Cutting an acyclic C₁₄H₁₆ hydrocarbon into fragments: lower bounds in the Hubbard model

The molecule is C₁₄H₁₆, with the SMILES C=CC=CC(=C)C=CC=C(C=C)C=C. Its 14 carbons, numbered in that order, have one π orbital each, and the 13 bonds are 1–2–3–4–5–6, 7–8–9–10–11–12, 13–14, 5–7 and 10–13. The Hamiltonian is H = −t Σ hᵢⱼ + U Σ nᵢ↑nᵢ↓, where hᵢⱼ = Σσ (c†ᵢσ cⱼσ + h.c.) hops along a bond. Here t = 1 and U = 4, so energies are in units of t.

We bound E₀, the lowest energy of this finite lattice model with 14 π electrons, using interacting pieces of at most five atoms.

Bounds are rounded outwards (lower ones down, upper ones up, after a tiny safety margin that can shift even round values). Gaps and percentages come from the printed numbers.

From above, the best determinant found, which breaks spin symmetry with |n↑ − n↓| up to 0.89, gives −6.069 and a matrix-product state of bond dimension 200 gives E₀ ≤ −7.620, with a hopping energy of −12.9. For a lower bound, put xᵢ = nᵢ − 1 and qᵢ = xᵢ²/2. Since Σxᵢ = 0, the on-site terms equal 4Σqᵢ. If H is cut into pieces, E₀ is at least the sum of their lowest eigenvalues, each taken over all electron numbers N and spins S (Anderson's bound).

Start with the bonds. Each term is shared equally among those of the 13 pieces that contain it. Like pieces share a row.

piece | how many | N, S | energy ≥
−h₁₂ + 4q₁ + 2q₂ | 3 | 2, 0 | −1.00001
−h₂₃ + 2(q₂ + q₃) | 4 | 2, 0 | −1.23607
−h₄₅ + 2q₄ + (4/3)q₅ | 5 | 2, 0 | −1.33334
−h₅₆ + (4/3)q₅ + 4q₆ | 1 | 2, 0 | −1.07037

So E₀ ≥ −3×1.00001 − 4×1.23607 − 5×1.33334 − 1.07037 = −15.68138. The pieces' ground states disagree: ⟨q₁₁⟩ is 0.100 in {11, 12} but 0.154 in {10, 11} (the symmetry-averaged trial state has 0.099). Moving a little of a term to the piece where it contributes the higher energy raises the sum.

The next table tunes the shares, then adds a free-electron piece that spans the whole graph (its minimum is −Σ|one-electron levels|), and then lets overlapping pieces trade terms Sᵢ·Sⱼ, xᵢxⱼ and longer hops that cancel in the sum. A piece that lies inside a larger one is dropped.

pieces | how many | atoms in each | equal | tuned | free piece | trades | gap/hopping energy | seconds
bonds | 13 | 2 | −15.682 | −15.530 | −12.769 | −12.769 | 40% | 2.4
stars (an atom and its neighbours) | 10 | 3–4 | −9.824 | −8.621 | −8.621 | −8.562 | 7.3% | 3.1
connected triples | 14 | 3 | −10.545 | −9.275 | −9.270 | −9.183 | 12% | 4.0
connected sets of four | 16 | 4 | −10.387 | −8.422 | −8.422 | −8.218 | 4.6% | 8.8
bonds with all their neighbours | 9 | 4–5 | −9.825 | −8.241 | −8.241 | −8.087 | 3.6% | 8.8

For the bonds with all their neighbours, the three steps remove 72%, 0% and 7% of the equal shares' gap.

Here is a whole certificate on the bonds with all their neighbours, with the shares from the column “tuned” rounded. Copies are images under the symmetry (11↔13, 12↔14). A piece's slack is its mean in the symmetry-averaged trial state less its bound.

piece | copies | N, S | energy ≥ | slack
−h₁₂ − 0.94h₂₃ − 0.35h₃₄ + 4q₁ + 3.91q₂ + 3.09q₃ − 0.4q₄ | 1 | 3, 1/2 or 5, 1/2 | −1.508 | 0.048
−0.06h₂₃ − 0.15h₃₄ − 0.05h₄₅ + 0.09q₂ + 0.48q₃ + 0.61q₄ − 0.03q₅ | 1 | 3, 1/2 or 5, 1/2 | −0.172 | 0.024
−0.5h₃₄ − 0.69h₄₅ − 0.49h₅₆ − 0.3h₅₇ + 0.43q₃ + 3.8q₄ + 2.03q₅ + 1.97q₆ − 0.11q₇ | 1 | 5, 1/2 | −1.198 | 0.105
−0.26h₄₅ − 0.51h₅₆ − 0.69h₅₇ − 0.34h₇₈ − 0.01q₄ + 2.01q₅ + 2.03q₆ + 2.88q₇ + 0.18q₈ | 1 | 5, 1/2 | −1.096 | 0.106
−0.01h₅₇ − 0.03h₇₈ − 0.02h₈₉ − 0.01q₅ + 0.09q₇ + 0.1q₈ + 0.02q₉ | 1 | 4, 0 | −0.047 | 0.008
−0.63h₇₈ − 0.91h₈₉ − 0.32h₉,₁₀ + 1.14q₇ + 3.65q₈ + 3.08q₉ − 0.33q₁₀ | 1 | 3, 1/2 or 5, 1/2 | −1.262 | 0.185
−0.07h₈₉ − 0.12h₉,₁₀ − 0.03(h₁₀,₁₁ + h₁₀,₁₃) + 0.07q₈ + 0.48q₉ + 0.35q₁₀ + 0.01(q₁₁ + q₁₃) | 1 | 5, 1/2 | −0.160 | 0.028
−0.28h₉,₁₀ − 0.78h₁₀,₁₁ − 0.19h₁₀,₁₃ − h₁₁,₁₂ + 0.21q₉ + 1.99q₁₀ + 4.01q₁₁ + 4q₁₂ − 0.02q₁₃ | 2 | 5, 1/2 | −1.408 | 0.067

So E₀ ≥ −1.508 − 0.172 − 1.198 − 1.096 − 0.047 − 1.262 − 0.160 − 2×1.408 = −8.259. The slacks of all copies add up to 0.638, which is this certificate's gap up to rounding, and 29% of that lies in the piece on {7, 8, 9, 10}. The best entry in the table of all the cuts gives −8.087 ≤ E₀ ≤ −7.620.